Staging in an intercalation compound, with V₃, V₄, V₅, V₆ and μ

Each gallery of an infinite layered host is empty or full, n = 0 or 1, and full galleries must be at least 3 apart. The energy is the sum over i of w = V₃nᵢ₋₃nᵢ + V₄nᵢ₋₄nᵢ + V₅nᵢ₋₅nᵢ + V₆nᵢ₋₆nᵢ − μnᵢ. Bound the least energy per gallery, E₀, over all sequences, for (V₃, V₄, V₅, V₆, μ) = (5, 6, 5, 1, 11), (4, −1, 1, −2, 1) and (−1, −1, 1, 1, 2).

A sequence is a walk v → v′ on 13 states, the last six symbols, and w(x) is the cost of appending x, with × if that is forbidden. For any function u, u(v′) − u(v) telescopes, so E₀ ≥ min [w + u(v′) − u(v)] over all steps. Any cycle's mean cost is an upper bound, and the best u reaches the minimum mean cycle.

For (5, 6, 5, 1, 11), no step is cheaper than appending 1 to 000000, so E₀ ≥ −11. Howard's policy iteration chooses one step p from each state, at first the cheapest. It keeps the best cycle, reroutes the states that miss it, and solves u(v) = w − (cycle mean) + u(v′) along p. The next round takes the steps of least w + u(v′). The table gives each round's p, after rerouting, and its u.

v | w(0) | w(1) | p₁ | u₁ | p₂ | u₂ | p₃ | u₃ | p₄ | u₄
000000 | 0 | −11 | 1 | −31/3 | 1 | −31/3 | 1 | −31/3 | 1 | −83/9
000001 | 0 | × | 0 | −1 | 0 | −1 | 0 | −1 | 0 | 0
000010 | 0 | × | 0 | −8/3 | 0 | −8/3 | 0 | −8/3 | 0 | −16/9
000100 | 0 | −6 | 1 | −13/3 | 1 | −13/3 | 1 | −13/3 | 1 | −32/9
001000 | 0 | −5 | 1 | −13/3 | 1 | −13/3 | 0 | −6 | 0 | −14/3
001001 | 0 | × | 0 | 0 | 0 | 0 | 0 | 0 | 0 | 2/3
010000 | 0 | −6 | 1 | −16/3 | 0 | −23/3 | 0 | −23/3 | 0 | −58/9
010001 | 0 | × | 0 | −1 | 0 | −1 | 0 | −1 | 0 | 0
010010 | 0 | × | 0 | −5/3 | 0 | −5/3 | 0 | −5/3 | 0 | −10/9
100000 | 0 | −10 | 1 | −28/3 | 1 | −28/3 | 1 | −28/3 | 1 | −74/9
100001 | 0 | × | 0 | −1 | 0 | −1 | 0 | −1 | 0 | 0
100010 | 0 | × | 0 | −8/3 | 0 | −8/3 | 0 | −8/3 | 0 | −16/9
100100 | 0 | −5 | 1 | −10/3 | 1 | −10/3 | 1 | −10/3 | 0 | −26/9

Gaps are relative to the full range of the energy per gallery, from the minimum to the maximum mean cycle, 16/9.
Round 1: repeating (001) gives E₀ ≤ −5/3. The worst step, 010000 → 100000, gives E₀ ≥ −28/3 + 16/3 = −4, a gap of 131%.
Round 2: repeating (001) gives E₀ ≤ −5/3. The worst step, 001000 → 010000, gives E₀ ≥ −23/3 + 13/3 = −10/3, a gap of 94%.
Round 3: repeating (001) gives E₀ ≤ −5/3. The worst step, 100100 → 001000, gives E₀ ≥ −6 + 10/3 = −8/3, a gap of 56%.
Round 4: repeating (001000001) gives E₀ ≤ −16/9. Take u = u₄. Then no excess Δ = w + u(v′) − u(v) + 16/9 is negative:

v | u | Δ(0) | Δ(1)
000000 | −83/9 | 16/9 | 0
000001 | 0 | 0 | ×
000010 | −16/9 | 0 | ×
000100 | −32/9 | 2/3 | 0
001000 | −14/3 | 0 | 13/9
001001 | 2/3 | 0 | ×
010000 | −58/9 | 0 | 20/9
010001 | 0 | 0 | ×
010010 | −10/9 | 0 | ×
100000 | −74/9 | 7/9 | 0
100001 | 0 | 0 | ×
100010 | −16/9 | 0 | ×
100100 | −26/9 | 0 | 1/3

Δ vanishes along 001001 → 010010 → 100100 → 001000 → 010000 → 100000 → 000001 → 000010 → 000100 → 001001, which repeats (000001001), with spacings 6 and 3, so E₀ = (V₃ + V₆ − 2μ)/9 = −16/9. No other cycle ties. A cheapest fault, …(000001001) 001 (000001001)…, pays 1/3 on 100100 → 001001. Now vary μ alone. As E₀ is concave, certificates at the crossings and limits (not shown) prove the whole table.

a ground state | E₀ | range
(0) | 0 | μ ≤ 0
(0000001) | −μ/7 | 0 ≤ μ ≤ 7
(000001) | (1 − μ)/6 | 7 ≤ μ ≤ 9
(000001001) | (6 − 2μ)/9 | 9 ≤ μ ≤ 12
(001) | (6 − μ)/3 | μ ≥ 12

For (4, −1, 1, −2, 1), no step is cheaper than appending 1 to 100000, so E₀ ≥ −2 − 1 = −3.

v | w(0) | w(1) | p₁ | u₁
000000 | 0 | −1 | 1 | 1/2
000001 | 0 | × | 0 | 1
000010 | 0 | × | 0 | 1/2
000100 | 0 | 3 | 0 | 0
001000 | 0 | −2 | 1 | −1/2
001001 | 0 | × | 0 | 1
010000 | 0 | 0 | 0 | −1
010001 | 0 | × | 0 | 1
010010 | 0 | × | 0 | 1/2
100000 | 0 | −3 | 1 | −3/2
100001 | 0 | × | 0 | 1
100010 | 0 | × | 0 | 1/2
100100 | 0 | 1 | 0 | 0

Round 1: repeating (0100) gives E₀ ≤ −1/2. Take u = u₁. Then no excess Δ = w + u(v′) − u(v) + 1/2 is negative:

v | u | Δ(0) | Δ(1)
000000 | 1/2 | 1/2 | 0
000001 | 1 | 0 | ×
000010 | 1/2 | 0 | ×
000100 | 0 | 0 | 9/2
001000 | −1/2 | 0 | 0
001001 | 1 | 0 | ×
010000 | −1 | 0 | 5/2
010001 | 1 | 0 | ×
010010 | 1/2 | 0 | ×
100000 | −3/2 | 5/2 | 0
100001 | 1 | 0 | ×
100010 | 1/2 | 0 | ×
100100 | 0 | 0 | 5/2

Δ vanishes along 010001 → 100010 → 000100 → 001000 → 010001, which repeats (0001), which is stage 4, so E₀ = (V₄ − μ)/4 = −1/2. Other cycles, such as (000001), have no excess either. In all, 9 steps on 8 states lie on such cycles. The largest eigenvalue of their adjacency matrix is the root 1.1510 of x⁶ − x² − 1, whose logarithm, 0.141, is the residual entropy per gallery. Now vary μ alone.

a ground state | E₀ | range
(0) | 0 | μ ≤ −2
(000001) | (−2 − μ)/6 | −2 ≤ μ ≤ 1
(0001) | (−1 − μ)/4 | 1 ≤ μ ≤ 11
(001) | (2 − μ)/3 | μ ≥ 11

For (−1, −1, 1, 1, 2), no step is cheaper than appending 1 to 000100, so E₀ ≥ −1 − 2 = −3.

v | w(0) | w(1) | p₁ | u₁ | p₂ | u₂ | p₃ | u₃
000000 | 0 | −2 | 1 | −7/3 | 1 | 1/4 | 1 | 4/7
000001 | 0 | × | 0 | −1 | 0 | 3/2 | 0 | 12/7
000010 | 0 | × | 0 | −5/3 | 0 | 3/4 | 0 | 6/7
000100 | 0 | −3 | 1 | −7/3 | 0 | 0 | 1 | 0
001000 | 0 | −3 | 1 | −10/3 | 1 | −3/4 | 1 | −3/7
001001 | 0 | × | 0 | 0 | 0 | 3/2 | 0 | 15/7
010000 | 0 | −1 | 1 | −4/3 | 1 | 5/4 | 1 | 11/7
010001 | 0 | × | 0 | −1 | 0 | 3/2 | 0 | 12/7
010010 | 0 | × | 0 | −2/3 | 0 | 3/4 | 0 | 9/7
100000 | 0 | −1 | 1 | −4/3 | 0 | 1 | 0 | 10/7
100001 | 0 | × | 0 | −1 | 0 | 3/2 | 0 | 12/7
100010 | 0 | × | 0 | −5/3 | 0 | 3/4 | 0 | 6/7
100100 | 0 | −2 | 1 | −4/3 | 0 | 0 | 0 | 3/7

Gaps are relative to the full range, 6/7.
Round 1: repeating (001) gives E₀ ≤ −2/3. The worst step, 100100 → 001000, gives E₀ ≥ −10/3 + 4/3 = −2, a gap of 156%.
Round 2: repeating (0100) gives E₀ ≤ −3/4. The worst step, 000100 → 001001, gives E₀ ≥ −3 + 3/2 = −3/2, a gap of 88%.
Round 3: repeating (1000100) gives E₀ ≤ −6/7. Take u = u₃. Then no excess Δ = w + u(v′) − u(v) + 6/7 is negative:

v | u | Δ(0) | Δ(1)
000000 | 4/7 | 6/7 | 0
000001 | 12/7 | 0 | ×
000010 | 6/7 | 0 | ×
000100 | 0 | 3/7 | 0
001000 | −3/7 | 20/7 | 0
001001 | 15/7 | 0 | ×
010000 | 11/7 | 5/7 | 0
010001 | 12/7 | 0 | ×
010010 | 9/7 | 0 | ×
100000 | 10/7 | 0 | 1/7
100001 | 12/7 | 0 | ×
100010 | 6/7 | 0 | ×
100100 | 3/7 | 0 | 4/7

Δ vanishes along 001001 → 010010 → 100100 → 001000 → 010001 → 100010 → 000100 → 001001, which repeats (0001001), with spacings 4 and 3, so E₀ = (V₃ + V₄ − 2μ)/7 = −6/7. No other cycle ties. A cheapest fault, …(0001001) 00010001001 (0001001)…, pays 3/7 on 000100 → 001000. Now vary μ alone.

a ground state | E₀ | range
(0) | 0 | μ ≤ −1
(0001001) | (−2 − 2μ)/7 | −1 ≤ μ ≤ 6
(001) | −μ/3 | μ ≥ 6